Temple–Kato bounds from the top down for a cosine potential between two walls

(a) A particle on 0 < θ < π, with ψ = 0 at both ends, has H = −d²/dθ² + V with V = −(1/4) cos 2θ − (1/2) cos 3θ (ħ²/2m = 1). E₀ < E₁ < … are its levels. Starting from a crude lower bound on E₂, enclose E₁ and then E₀.
(b) As in (a), with V = −(1/4) cos 2θ − cos 3θ.

Bounds are rounded outwards (lower ones down, upper ones up), and energy variances are rounded up. Gaps and percentages come from the rounded numbers as printed.

(a) Writing ψ = f(θ) sin θ turns H into −∇² + V on f, where ∇²f = f″ + 2f′ cot θ, with weight sin²θ, and V gains the constant 1. With c = cos θ ∈ [−1, 1] and the constant 1 included, V = −2c³ − c²/2 + 3c/2 + 5/4.

Without V, level n is n(n + 2). Since
  V − 1/4 = −2c³ − c²/2 + 3c/2 + 1 = (1 − c)[2(c + 5/8)² + 7/32] ≥ 0
min–max gives E₂ ≥ 8 + 1/4 = 33/4.

Write η for a state's mean energy and σ² for its variance. For χ = c, (H − 4)χ = −2c⁴ − c³/2 + 3c²/2 + c/4. Averaging over the normalized measure, ⟨cⁿ⁺²⟩/⟨cⁿ⟩ = (n + 1)/(n + 4) and odd moments vanish, so ⟨c²⟩ = 1/4, ⟨c⁴⟩ = 1/8, ⟨c⁶⟩ = 5/64 and ⟨c⁸⟩ = 7/128. Then
  ‖χ‖² = ⟨c²⟩ = 1/4
  (χ, (H − 4)χ) = ⟨−2c⁵ − c⁴/2 + 3c³/2 + c²/4⟩ = −1/16 + 1/16 = 0
  ‖(H − 4)χ‖² = ⟨4c⁸ + 2c⁷ − 23c⁶/4 − 5c⁵/2 + 2c⁴ + 3c³/4 + c²/16⟩ = 7/32 − 115/256 + 1/4 + 1/64 = 9/256
so η₁ = 4 and σ₁² = (9/256)/(1/4) = 9/64. As (H − E₁)(H − 33/4) ≥ 0, E₁ ≥ 4 − (9/64)/(33/4 − 4) = 1079/272 > 3.9669.

Now E₁ ≥ 31/8 serves in Temple's inequality for the lowest level. For f = 1 − c/4, (H − 1)f = c⁴/2 − 15c³/8 − 7c²/8 + 11c/16 + 1/4. With the same moments,
  ‖f‖² = ⟨c²/16 − c/2 + 1⟩ = 1/64 + 1 = 65/64
  (f, (H − 1)f) = ⟨−c⁵/8 + 31c⁴/32 − 53c³/32 − 67c²/64 + 5c/8 + 1/4⟩ = 31/256 − 67/256 + 1/4 = 7/64
  ‖(H − 1)f‖² = ⟨c⁸/4 − 15c⁷/8 + 169c⁶/64 + 127c⁵/32 − 25c⁴/16 − 137c³/64 + 9c²/256 + 11c/32 + 1/16⟩ = 7/512 + 845/4096 − 25/128 + 9/1024 + 1/16 = 393/4096
so η = 1 + (7/64)/(65/64) = 72/65 and σ² = (393/4096)/(65/64) − (7/65)² < 0.0829. Thus E₀ ≥ 72/65 − 0.0829/(31/8 − 72/65) > 1.0777.

Since E₀ ≤ 72/65, also (H − 72/65)(H − E₁) ≥ 0, and χ gives Kato's E₁ ≤ 4 + (9/64)/(4 − 72/65) = 48713/12032 < 4.0487.

So 1.0777 ≤ E₀ ≤ 1.1077, a gap of 1.6% of the zero-point energy (1.85). Numerically (uncertified) E₀ ≈ 1.09763. On the same scale the lower bound misses it by 1.1%, and the upper by 0.54%. The interval 3.9669 ≤ E₁ ≤ 4.0487, around the numerical 4.01681, is 2.8% of the numerical spacing. Note that η₁ ≈ 4.00000 lies below E₁, so it is no upper bound.

(b) With c = cos θ ∈ [−1, 1] and the constant 1 included, V = −4c³ − c²/2 + 3c + 5/4.

Without V, level n is n(n + 2). Since
  V + 1/4 = −4c³ − c²/2 + 3c + 3/2 = (1 − c)[4(c + 9/16)² + 15/64] ≥ 0
min–max gives E₂ ≥ 8 − 1/4 = 31/4.

For χ = 1/8 + c, (H − 4)χ = −4c⁴ − c³ + 47c²/16 + 5c/8 − 11/32. Averaging over the normalized measure, ⟨cⁿ⁺²⟩/⟨cⁿ⟩ = (n + 1)/(n + 4) and odd moments vanish, so ⟨c²⟩ = 1/4, ⟨c⁴⟩ = 1/8, ⟨c⁶⟩ = 5/64 and ⟨c⁸⟩ = 7/128. Then
  ‖χ‖² = ⟨c² + c/4 + 1/64⟩ = 1/4 + 1/64 = 17/64
  (χ, (H − 4)χ) = ⟨−4c⁵ − 3c⁴/2 + 45c³/16 + 127c²/128 − 17c/64 − 11/256⟩ = −3/16 + 127/512 − 11/256 = 9/512
  ‖(H − 4)χ‖² = ⟨16c⁸ + 8c⁷ − 45c⁶/2 − 87c⁵/8 + 2593c⁴/256 + 279c³/64 − 417c²/256 − 55c/128 + 121/1024⟩ = 7/8 − 225/128 + 2593/2048 − 417/1024 + 121/1024 = 193/2048
so η₁ = 4 + (9/512)/(17/64) = 553/136 and σ₁² = (193/2048)/(17/64) − (9/136)² < 0.351. As (H − E₁)(H − 31/4) ≥ 0, E₁ ≥ 553/136 − 0.351/(31/4 − 553/136) > 3.970.

Now E₁ ≥ 31/8 serves in Temple's inequality for the lowest level. For f = 1 − c/2, (H − 1)f = 2c⁴ − 15c³/4 − 2c² + 11c/8 + 1/4. With the same moments,
  ‖f‖² = ⟨c²/4 − c + 1⟩ = 1/16 + 1 = 17/16
  (f, (H − 1)f) = ⟨−c⁵ + 31c⁴/8 − 11c³/4 − 43c²/16 + 5c/4 + 1/4⟩ = 31/64 − 43/64 + 1/4 = 1/16
  ‖(H − 1)f‖² = ⟨4c⁸ − 15c⁷ + 97c⁶/16 + 41c⁵/2 − 85c⁴/16 − 59c³/8 + 57c²/64 + 11c/16 + 1/16⟩ = 7/32 + 485/1024 − 85/128 + 57/256 + 1/16 = 321/1024
so η = 1 + (1/16)/(17/16) = 18/17 and σ² = (321/1024)/(17/16) − (1/17)² < 0.292. Thus E₀ ≥ 18/17 − 0.292/(31/8 − 18/17) > 0.955.

Since E₀ ≤ 18/17, also (H − 18/17)(H − E₁) ≥ 0, and χ gives Kato's E₁ ≤ 553/136 + 0.351/(553/136 − 18/17) < 4.183.

So 0.955 ≤ E₀ ≤ 1.059, a gap of 4.6% of the zero-point energy (2.27). Numerically (uncertified) E₀ ≈ 1.0234. On the same scale the lower bound misses it by 3.0%, and the upper by 1.6%. The interval 3.970 ≤ E₁ ≤ 4.183, around the numerical 4.0692, is 7.0% of the numerical spacing. Note that η₁ ≈ 4.0662 lies below E₁, so it is no upper bound.